Raising a lower bound a few operators at a time: 8 electrons in 8 orbitals of the molecule C[SiH](N)N, with one electron removed

The molecule CH₈N₂Si (SMILES C[SiH](N)N, with its heavy atoms numbered from the left). Bond lengths in Å: C–Si 1.90; Si–N4 1.73; C–H5 1.09; Si–H8 1.47. We keep 8 electrons in 8 localized RHF/cc-pVDZ orbitals, and freeze the other 34. Filled in the mean field: 1 = σ(Si–N4), 2 = σ(C–H5), 3 = σ(C–Si), 4 = σ(Si–H8). Empty: 5 = σ*(Si–N4), 6 = σ*(C–Si), 7 = σ*(Si–H8), 8 = σ*(C–H5).

Let a_p and b_p remove an up and a down electron from orbital p, and E_pq = a_p†a_q + b_p†b_q. Then H = Σ h_pq E_pq + ½ Σ (pq|rs) (E_pq E_rs − δ_qr E_ps) is defined by these rounded integrals, with h_pq = h_qp and (pq|rs) = (qp|rs) = (rs|pq). Any others are set to zero. That can drop small repulsion integrals, apart from their mean field, which we add to h. With that and the rounding, this H is only a model of the active space. Energies are in millihartree.
h11 = −2887, h22 = −2849, h33 = −3048, h44 = −2579, h55 = −2023, h66 = −2208, h77 = −1962, h88 = −1995, h12 = 20, h13 = −68, h14 = −54, h15 = −49, h16 = 60, h17 = −22, h18 = −13, h23 = −143, h24 = −9, h25 = −19, h26 = −39, h27 = 12, h28 = −234, h34 = −70, h35 = −23, h36 = −66, h38 = −51, h45 = −5, h46 = 98, h47 = −133, h56 = −1, h57 = −16, h58 = 37, h67 = 114, h68 = −32, h78 = −18
(11|11) = 724, (11|22) = 174, (11|33) = 273, (11|44) = 262, (11|55) = 485, (11|66) = 318, (11|77) = 307, (11|88) = 178, (22|22) = 682, (22|33) = 404, (22|44) = 192, (22|55) = 210, (22|66) = 337, (22|77) = 204, (22|88) = 627, (33|33) = 608, (33|44) = 268, (33|55) = 304, (33|66) = 473, (33|77) = 293, (33|88) = 413, (44|44) = 599, (44|55) = 310, (44|66) = 275, (44|77) = 496, (44|88) = 188, (55|55) = 413, (55|66) = 325, (55|77) = 332, (55|88) = 209, (66|66) = 429, (66|77) = 301, (66|88) = 346, (77|77) = 460, (77|88) = 202, (88|88) = 630
(15|15) = 98, (16|16) = 16, (17|17) = 12, (23|23) = 20, (26|26) = 13, (28|28) = 151, (35|35) = 13, (36|36) = 99, (37|37) = 15, (38|38) = 21, (45|45) = 21, (47|47) = 109, (56|56) = 31, (57|57) = 31, (67|67) = 20, (68|68) = 15
(11|15) = −112, (11|16) = 34, (11|17) = −31, (11|18) = 13, (11|25) = −12, (11|28) = 23, (11|35) = 27, (11|36) = −48, (11|45) = 33, (11|47) = 44, (11|56) = −69, (11|57) = 56, (11|67) = 20, (22|15) = 15, (22|16) = −17, (22|23) = 19, (22|25) = 42, (22|27) = −12, (22|36) = 94, (22|37) = −20, (22|38) = 26, (22|45) = −15, (22|46) = −20, (22|47) = 18, (22|56) = 13, (22|57) = −23, (22|67) = −33, (33|15) = 30, (33|16) = −30, (33|23) = 23, (33|26) = 20, (33|28) = 90, (33|36) = 64, (33|37) = −21, (33|45) = −15, (33|46) = −29, (33|47) = 42, (33|57) = −27, (33|67) = −39, (44|15) = 36, (44|17) = 27, (44|28) = 12, (44|35) = −16, (44|36) = −38, (44|37) = 37, (44|47) = −74, (44|56) = 24, (55|15) = −36, (55|16) = 14, (55|28) = 21, (55|36) = −44, (55|47) = 43, (55|56) = −24, (55|57) = 20, (66|15) = 21, (66|16) = −21, (66|23) = 12, (66|26) = 13, (66|28) = 73, (66|36) = 27, (66|37) = −16, (66|46) = −15, (66|47) = 41, (66|57) = −14, (66|67) = −15, (77|15) = 26, (77|17) = 19, (77|28) = 19, (77|36) = −38, (77|37) = 27, (77|47) = −47, (77|56) = 12, (88|15) = 14, (88|16) = −18, (88|25) = 38, (88|36) = 103, (88|37) = −23, (88|38) = 16, (88|45) = −13, (88|46) = −20, (88|47) = 18, (88|57) = −21, (88|67) = −33
(15|16) = −28, (15|17) = 23, (15|56) = 20, (15|57) = −12, (23|26) = 13, (23|38) = 17, (23|68) = 13, (25|36) = 14, (28|36) = 40, (28|58) = 15, (34|47) = 12, (35|56) = −16, (36|37) = −19, (36|67) = −16, (38|68) = 15, (45|57) = 21

Here we take one electron away, and keep the same orbitals and geometry.

E₀ is the lowest energy of this finite-basis H for 7 electrons with total spin 1/2. ⟨H⟩ is linear in the moments γ_pq = ⟨E_pq⟩ and Γ(pq|rs) = ⟨E_pq E_rs⟩ − δ_qr γ_ps, the spin-free one- and two-electron reduced density matrices (RDMs). As H is real, we can take the state to be real, with γ_pq = γ_qp and Γ(pq|rs) = Γ(rs|pq) = Γ(qp|sr). Minimizing ⟨H⟩ over all values of the moments that meet a chosen set of necessary conditions is a semidefinite program, and gives a lower bound (the variational 2-RDM method, or bootstrap).

Our operators are the excitations E_pq, the triplet excitations M_pq = √6 b_p†a_q, the singlet pairs S_pq = b_q a_p + b_p a_q, the triplet pairs T_pq = √6 a_q a_p, the hole pairs S† and T†, and c_p = √2 a_p and c†. The square roots only clear fractions. Averaging a state over all directions of its spin leaves γ and Γ unchanged, so we always do so, for trial states too. Then γ and Γ determine the averages of our operators' products. Normal ordering gives
⟨S_pq†S_rs⟩ = Γ(pr|qs) + Γ(ps|qr)
⟨T_pq†T_rs⟩ = Γ(pr|qs) − Γ(ps|qr)
For holes, add 2δ_pq w_rs + 2δ_rs w_pq − δ_ps w_rq − δ_rq w_ps to each Γ(pq|rs), where w = δ − γ.

The N-representability conditions that we impose are:
- Sum rules, two for the number of electrons and one for the total spin: Σ γ_pp = 7, Σ_r Γ(pq|rr) = 6γ_pq and Σ Γ(pq|qp) = −12.
- Box bounds: 0 ≤ γ_pp ≤ 2, 0 ≤ Γ(pp|qq) ≤ 4, and any other γ is within ±1 and Γ within ±2.
- ⟨A†A⟩ ≥ 0 for each single operator A above.
- The square O†O has ⟨O†O⟩ ≥ 0 for every real combination O of the operators in a chosen basis, so that their moment matrix ⟨A†B⟩ is positive semidefinite. It has a block for each type of operator, and the constant 1 counts as type E. Complete blocks give the P (S, T), Q (S†, T†) and G (E, M) conditions.

This H is small enough to diagonalize, so we do that first. To make a trial state, we take the main kets of the exact lowest state, and optimize and round their amplitudes. This trial state, which we don't normalize, gives an upper bound. In its kets, pq creates the singlet pair a_p†b_q† + a_q†b_p†, pp creates a_p†b_p†, and a lone p creates a_p†.
ψ = 100|11 22 44 3⟩ − 70|11 22 33 4⟩ − 50|11 33 44 2⟩ − 14|22 33 44 1⟩ + 8|11 22 33 7⟩ − 8|11 22 77 3⟩ − 8|11 44 88 3⟩ + 7|11 22 44 6⟩ + 7|11 28 44 3⟩ + 6|11 33 88 4⟩ − 6|11 36 44 2⟩ − 6|22 44 55 3⟩ − 5|11 22 46 3⟩ + 5|11 22 66 4⟩ − 4|11 22 37 4⟩ + 4|11 33 77 2⟩ + 4|22 33 55 4⟩ − 3|11 22 45 3⟩ + 3|11 22 47 3⟩ + 3|11 33 46 2⟩ − 3|15 22 33 4⟩ + 3|15 22 44 3⟩ − 3|16 22 44 3⟩ + 3|33 44 55 2⟩ + 2|11 22 35 4⟩ + 2|11 22 36 4⟩ − 2|11 22 44 7⟩ − 2|11 28 33 4⟩ + 2|11 28 36 4⟩ + 2|11 33 45 2⟩ − 2|11 33 47 2⟩ + 2|11 44 66 2⟩ + 2|14 22 33 7⟩ + 2|22 44 56 3⟩ − |11 22 44 8⟩ − |11 22 55 3⟩ − |11 22 67 4⟩ − |11 25 44 6⟩ − |11 28 44 6⟩ − |11 33 44 5⟩ + |11 33 44 6⟩ + |11 36 44 8⟩ + |11 37 44 2⟩ − |11 44 88 6⟩ − |15 33 44 2⟩ + |16 33 44 2⟩ + |22 33 44 5⟩ − |22 33 56 4⟩ + |22 33 57 4⟩ + |22 33 77 1⟩ − |22 44 57 3⟩ − |33 44 56 2⟩ + |33 44 57 2⟩ + |33 44 88 1⟩
Its energy is U ≈ −13460.764, and its correlation energy, counted from the determinant of its most occupied natural orbitals, is 43. The orbitals hold 1.98, 1.84, 1.42, 1.70, 0.01, 0.02, 0.02 and 0.02 electrons, each rounded separately. By the gap we mean U minus the lower bound, and by a gain or loss a rise or fall of the lower bound. We also solve with complete blocks beforehand, and use that bound and E₀ to judge our progress and decide when to stop.

We start with these operators in the basis:
Complete blocks: E, M, S
The bound is then −13487.61.

At each step we look for single operators or small groups that would rule out the current minimizer, and shortlist them, mainly by cheap estimates that use ψ. We try each candidate by solving again, and keep the one that raises the bound most per operator. Those that we show or work through are picked afterwards: the winner, and a sample that favours large gains and violations. Choices are made before rounding, and ties or very near ties are broken arbitrarily. Gains, losses and computed bounds follow from the rounded gaps, so a very small gain or loss shows as zero. Moments, matrix entries, weights and other diagnostics are each rounded from unrounded values, so they can disagree in the last digits, or show as zero when small. Numbers are computed in floating point unless they are called proved. Proved bounds are rounded outwards, and the windows between them come from the printed numbers, as do percentages. By the minimizer we mean the optimal moments, taken near their analytic centre if they aren't unique.

The dual solution is a certificate: it writes ⟨H⟩ as the bound plus nonnegative terms, such as weighted squares. A term's slack is its value in ψ, so the slacks add up to the gap and show where the bound, or ψ, falls short. In a tight certificate, an operator's square can therefore have a large weight only if the operator nearly annihilates ψ. A certificate's split into squares isn't unique, so squares that we quote in different places can come from different splits. If a square averages to −v at the minimizer, forcing it up to zero should raise the bound by about kv²/2, where k is its stiffness. A new operator often gains more than that, since it allows other squares too. One extra solve gives the stiffness of every square: 1/k = gᵀ(∇²Φ)⁻¹g, where g is the gradient of that average with respect to the independent moments, and Φ = −μ Σ log det is the interior-point solver's barrier, summed over the blocks and scalar inequalities, at the central path's point with μ = gap/200.

Step 1. The gap is 26.85. We try 14 candidates, and show 9.
Terms with most slack, taking at most one from each block: the square of E88 + 0.98 E33 + 0.94 E22 − 2.91 + … with weight 90 has 3.7; the square of S44† with weight 62 has 1.9; the square of M47 + 0.28 M66 + 0.24 M37 − 0.21 M15 + … with weight 62 has 1.4.
The off-diagonal moments that lower the minimizer's energy most, relative to ψ, are Γ(28|28) = −0.18 (−0.13 in ψ; coefficient 151 in ⟨H⟩, counting every term with this moment), Γ(36|36) = −0.10 (−0.05 in ψ; coefficient 99 in ⟨H⟩) and Γ(11|47) = 0.00 (0.06 in ψ; coefficient 88 in ⟨H⟩).
add | lowest eigenvector of the enlarged matrix | eigenvalue −v | eigenvector's square in ψ | k | kv²/2 | gain
S11†, S33†, S44† | 0.7 S44† + 0.7 S33† + 0.3 S11† | −0.13 | 0.022 | 59 | 0.50 | 0.80
S22†, S23† | 0.8 S22† − 0.5 S23† | −0.022 | 0.020 | 1100 | 0.27 | 0.60
S22†, S33† | 0.7 S22† + 0.7 S33† | −0.070 | 0.023 | 270 | 0.66 | 0.95
S22†, S33†, S44† | 0.7 S33† + 0.6 S44† + 0.5 S22† | −0.16 | 0.023 | 65 | 0.83 | 1.75
S22†, S88† | S22† + 0.09 S88† | −0.031 | 0.0064 | 6100 | 2.9 | 1.89
S33†, S44† | 0.7 S33† + 0.7 S44† | −0.12 | 0.022 | 89 | 0.64 | 0.78
S33†, S44†, S77† | 0.7 S44† + 0.7 S33† + 0.06 S77† | −0.14 | 0.018 | 92 | 0.90 | 2.14
S44†, S47† | S44† − 0.3 S47† | −0.036 | 0.014 | 4400 | 2.9 | 2.24
T23, T28 | T28 + 0.03 T23 | −0.0032 | 0.0024 | 20000 | 0.10 | 0.27
We keep S44† and S47†. To see why S44† and S47† go together, note that S44†|11 22 33 7⟩ = −2 S47†|11 22 33 4⟩. These kets have amplitudes 8 and −70 in ψ, so they cancel in S44† − 0.23 S47†. Its square averages to 0.014 in ψ, against 0.032 for S44† alone. The new certificate has S47† in the square of S44† − 0.27 S47†, with weight 80, and its cross terms with S47† supply −86 of the coefficient −148 of Γ(44|47) in ⟨H⟩.

Step 2. The gap is 24.61. We try 31 candidates, and show 8.
(a) The minimizer has Γ(36|63) = 0.009 (0.003 in ψ; coefficient 99 in ⟨H⟩) and Γ(33|66) = 0.009 (0.013 in ψ). For A = T36 and B = T34,
⟨A†A⟩ = Γ(33|66) − Γ(36|63) = 0
⟨A†B⟩ = Γ(33|46) − Γ(34|63) = −0.15, ⟨B†B⟩ = Γ(33|44) − Γ(34|43) = 3.46
So O = A + 0.04B has ⟨O†O⟩ = −0.0065, against 0.0053 in ψ.
Adding T34 and T36 would give the enlarged matrix the lowest eigenvalue −0.0064, whose eigenvector's square has stiffness 6400, which suggests a gain of 0.13. They gain 0.32.
(b) The minimizer has Γ(44|44) = 1.37 (1.42 in ψ). For A = S44†, B = S47† and C = S77†,
⟨A†A⟩ = 4 − 4γ44 + 2Γ(44|44) = 0.022
⟨A†B⟩ = −2γ47 + 2Γ(44|47) = 0.080, ⟨B†B⟩ = 2 − γ44 − γ77 + Γ(44|77) + Γ(47|74) = 0.30
⟨A†C⟩ = 2Γ(47|47) = −0.33, ⟨B†C⟩ = −2γ47 + 2Γ(47|77) = −0.06, ⟨C†C⟩ = 4 − 4γ77 + 2Γ(77|77) = 3.93
So O = A − 0.2B + 0.1C has ⟨O†O⟩ = −0.022, against 0.013 in ψ.
Adding S77† would give eigenvalue −0.023 and stiffness 6200, so we expect 1.6. It gains 1.71.
Gains from other candidates: S13† → 0.06; S14† → 0.02; S22† and S33† → 1.54; S23† → 0.08; S24† → 0.05; S33† → 0.51.
We keep S77†, which puts a singlet pair into σ*(Si–H8).

Step 3. The gap is 22.90. We try 31 candidates, and show 9.
Slack in each block or other part of the certificate, leaving out any that rounds to zero: single operators 2.5, E 10.1, M 6.8, S 3.1, S† 0.4.
(a) The minimizer has Γ(11|44) = 3.28 (3.36 in ψ). For A = S14† and B = S47†,
⟨A†A⟩ = 2 − γ11 − γ44 + Γ(11|44) + Γ(14|41) = 0
⟨A†B⟩ = −γ17 + Γ(14|47) + Γ(17|44) = −0.031, ⟨B†B⟩ = 2 − γ44 − γ77 + Γ(44|77) + Γ(47|74) = 0.30
So O = A + 0.1B has ⟨O†O⟩ = −0.0032, against 0.0025 in ψ.
Adding S14† would give eigenvalue −0.0042 and stiffness 630, so we expect 0.01. It gains 0.03.
(b) The minimizer has Γ(23|23) = −0.04 (0.00 in ψ; coefficient 20 in ⟨H⟩) and γ33 = 1.445 (1.418 in ψ). For A = S22†, B = S33† and C = S88†,
⟨A†A⟩ = 4 − 4γ22 + 2Γ(22|22) = 0
⟨A†B⟩ = 2Γ(23|23) = −0.07, ⟨B†B⟩ = 4 − 4γ33 + 2Γ(33|33) = 0
⟨A†C⟩ = 2Γ(28|28) = −0.35, ⟨B†C⟩ = 2Γ(38|38) = −0.04, ⟨C†C⟩ = 4 − 4γ88 + 2Γ(88|88) = 3.93
So O = A + 0.8B + 0.1C has ⟨O†O⟩ = −0.15, against 0.024 in ψ.
Adding S22†, S33† and S88† would give eigenvalue −0.12 and stiffness 110, so we expect 0.79. They gain 2.34, and separately they gain 0.11, 0.40 and 0.00.
(c) The minimizer has Γ(23|23) = −0.04 (0.00 in ψ; coefficient 20 in ⟨H⟩) and γ33 = 1.445 (1.418 in ψ). For A = S22† and B = S33†,
⟨A†A⟩ = 4 − 4γ22 + 2Γ(22|22) = 0
⟨A†B⟩ = 2Γ(23|23) = −0.07, ⟨B†B⟩ = 4 − 4γ33 + 2Γ(33|33) = 0
So O = A + B has ⟨O†O⟩ = −0.14, against 0.045 in ψ.
Adding S22† and S33† would give eigenvalue −0.11 and stiffness 100, so we expect 0.61. They gain 1.48, and separately they gain 0.11 and 0.40.
Gains from other candidates: S11† → 0.03; S12† → 0.01; S13† → 0.05; S22†, S33† and S36† → 2.04; S33† → 0.40; T34 and T36 → 0.31.
We keep S22†, S33† and S88†. Note that S22†|11 44 88 3⟩ = S88†|11 22 44 3⟩. These kets have amplitudes −8 and 100 in ψ, so they cancel in S22† + 0.08 S88†. Its square averages to 0.0053 in ψ, against 0.023 for S22† alone. The new certificate has S88† in the square of S22† + 0.24 S33† + 0.08 S88† + …, with weight 46, and its cross terms with S88† supply 3.5 of the coefficient 21 of Γ(38|38) in ⟨H⟩.

Step 4. The gap is 20.56. We try 48 candidates.
As a check, we then solve for each operator not yet in block S†, with these gains: S11† → 0.01; S12† → 0.00; S13† → 0.02; S14† → 0.17; S15† → 0.10; S16† → 0.04; S17† → 0.02; S18† → 0.03; S23† → 0.03; S24† → 0.10; S25† → 0.40; S26† → 0.47; S27† → 0.04; S28† → 0.11; S34† → 0.05; S35† → 0.42; S36† → 0.59; S37† → 0.02; S38† → 0.07; S45† → 0.18; S46† → 0.33; S48† → 0.05; S55† → 0.15; S56† → 0.02; S57† → 0.01; S58† → 0.01; S66† → 0.18; S67† → 0.03; S68† → 0.01; S78† → 0.01.
The best of these is also the best of our candidates. We keep S36†, which puts a singlet pair into σ(C–Si) and σ*(C–Si). Note that S33†|11 22 44 6⟩ = −2 S36†|11 22 44 3⟩. These kets have amplitudes 7 and 100 in ψ, so they cancel in S33† + 0.14 S36†. Its square averages to 0.0089 in ψ, against 0.019 for S33† alone. The new certificate has S36† in the square of S22† + 0.58 S33† − 0.23 S44† + 0.16 S36† + …, with weight 30, and its cross terms with S36† supply 19 of the coefficient 26 of Γ(23|26) in ⟨H⟩.

Step 5. The gap is 19.97. We try 48 candidates, and show 8.
Terms with most slack: the square of E36 + 0.98 E28 + 0.97 E88 − 3.16 + … with weight 111 has 2.6; the square of M66 − 0.69 M36 − 0.52 M46 − 0.5 M35 + … with weight 23 has 1.2; the square of S55 + 0.53 S66 − 0.52 S56 + 0.51 S77 + … with weight 61 has 0.9.
Off the diagonal, the energy is lowered most by Γ(36|36) = −0.09 (−0.05 in ψ; coefficient 99 in ⟨H⟩), γ46 = −0.102 (−0.085 in ψ; coefficient 196 in ⟨H⟩) and Γ(28|28) = −0.156 (−0.134 in ψ; coefficient 151 in ⟨H⟩).
The minimizer has Γ(22|25) = −0.020 (0.006 in ψ; coefficient 84 in ⟨H⟩) and Γ(22|22) = 1.676 (1.689 in ψ). For A = S22†, B = S25† and C = S88†,
⟨A†A⟩ = 4 − 4γ22 + 2Γ(22|22) = 0.028
⟨A†B⟩ = −2γ25 + 2Γ(22|25) = −0.049, ⟨B†B⟩ = 2 − γ22 − γ55 + Γ(22|55) + Γ(25|52) = 0.16
⟨A†C⟩ = 2Γ(28|28) = −0.311, ⟨B†C⟩ = 2Γ(28|58) = 0.00, ⟨C†C⟩ = 4 − 4γ88 + 2Γ(88|88) = 3.94
So O = A + 0.3B + 0.1C has ⟨O†O⟩ = −0.010, against 0.020 in ψ.
Adding S25† would give eigenvalue −0.014 and stiffness 2300, so we expect 0.23. It gains 0.45.
Other candidates:
add | eigenvector | −v | in ψ | k | kv²/2 | gain
S11† | 0.7 S11† + 0.5 S44† − 0.4 S33† + 0.2 S22† + … | −0.0084 | 0.013 | 200 | 0.01 | 0.01
S14† | 0.7 S14† + 0.6 S33† + 0.1 S47† − 0.1 S22† + … | −0.021 | 0.0069 | 250 | 0.06 | 0.12
S24† | 0.7 S24† + 0.7 S33† + 0.2 S44† + 0.1 S36† + … | −0.017 | 0.0068 | 330 | 0.05 | 0.09
S34† | 0.9 S33† − 0.4 S34† + 0.2 S44† + 0.1 S36† + … | −0.0072 | 0.0089 | 630 | 0.02 | 0.06
S35† | S22† − 0.2 S35† − 0.09 S33† + 0.08 S88† + … | −0.015 | 0.018 | 1900 | 0.21 | 0.48
T28, T38 | T28 − 0.2 T38 | −0.0017 | 0.0012 | 16000 | 0.02 | 0.11
T34, T36 | T36 + 0.04 T34 | −0.0065 | 0.0053 | 7900 | 0.17 | 0.33
We keep S35†, which puts a singlet pair into σ(C–Si) and σ*(Si–N4).

Step 6. The gap is 19.49. We try 48 candidates, and show 4.
Gains from some candidates: S14† → 0.11; S66† → 0.27; T28, T36 and T46 → 0.22; T34 and T36 → 0.38.
A larger group can help where its members can't. So when progress is slow, we may also add many of a block's operators at once, and repeatedly drop those that the certificate needs least. Of the groups along the way that are small enough for one step (never over 14) and keep over 15% of the gain that the pruning starts with, we take the one that gains most per operator. Blocks that are hardly violated or lack fewer than four operators are left out. A dash means that the operators added gain too little to be worth pruning, or that pruning left no such group.
block | lowest eigenvalue if complete | missing operators | gain from all | group left by pruning | its gain | per operator
S† | −0.065 | 28 | 2.57 | S11†, S14†, S55†, S66† | 0.84 | 0.21
T | −0.026 | 28 | 2.30 | T17, T23, T28, T36, T46, T47 | 1.10 | 0.18
We keep S66†, which puts a singlet pair into σ*(C–Si).

With 9 operators added, the bound is −13479.98 and the gap is 19.22. We stop here, after trying two more steps and undoing them, because they gain little per operator. The first one's best candidate, T34 and T36, would gain 0.41, which is only 0.21 per operator. Adding many operators at once and pruning them gives no better small group.

To judge what completing one block would gain, we can add up kv²/2 over the negative eigenvectors that it would have at the last minimizer:
block | lowest eigenvalue | Σ kv²/2 | gain
S† | −0.062 | 0.23 | 2.30
T | −0.026 | 0.41 | 2.37
T† | 0.0025 | 0 | 0.00
Completing every block, which gives all of P, Q and G, would leave a gap of 15.09. Adding the T1 and T2 conditions as well, ⟨O†O + OO†⟩ ≥ 0 for every cubic O, would leave 5.57.

The sum-of-squares certificate for the conditions that we chose, rounded to rational numbers and verified in exact arithmetic, proves E₀ ≥ −13479.99. These are some of its main squares:
weight | operator | slack
376 | E28 + 0.14 E33 + 0.14 E36 + 0.13 E66 + … | 1.2
342 | E22 + E88 + 0.69 E33 − 3.27 + … | 1.3
180 | E15 + 0.34 E44 + 0.32 E77 − 0.59 + … | 0.7
67 | E33 + 0.89 E66 − 0.36 E76 − 1.98 + … | 1.1
54 | E44 + 0.74 E77 + 0.45 E56 − 1.05 + … | 0.8
33 | M66 − 0.43 M46 − 0.43 M76 + 0.28 M33 + … | 0.9
Since E28 takes an electron from the nearly empty σ*(C–H5), it nearly annihilates ψ, and its square averages to only 0.025 there.

With the trial state, we have proved −13479.99 ≤ E₀ ≤ −13460.76, a window of 19.23, or 45% of ψ's correlation energy. Our earlier diagonalization gave E₀ ≈ −13464.57, so the lower bound is off by 15.42 and the upper by 3.81.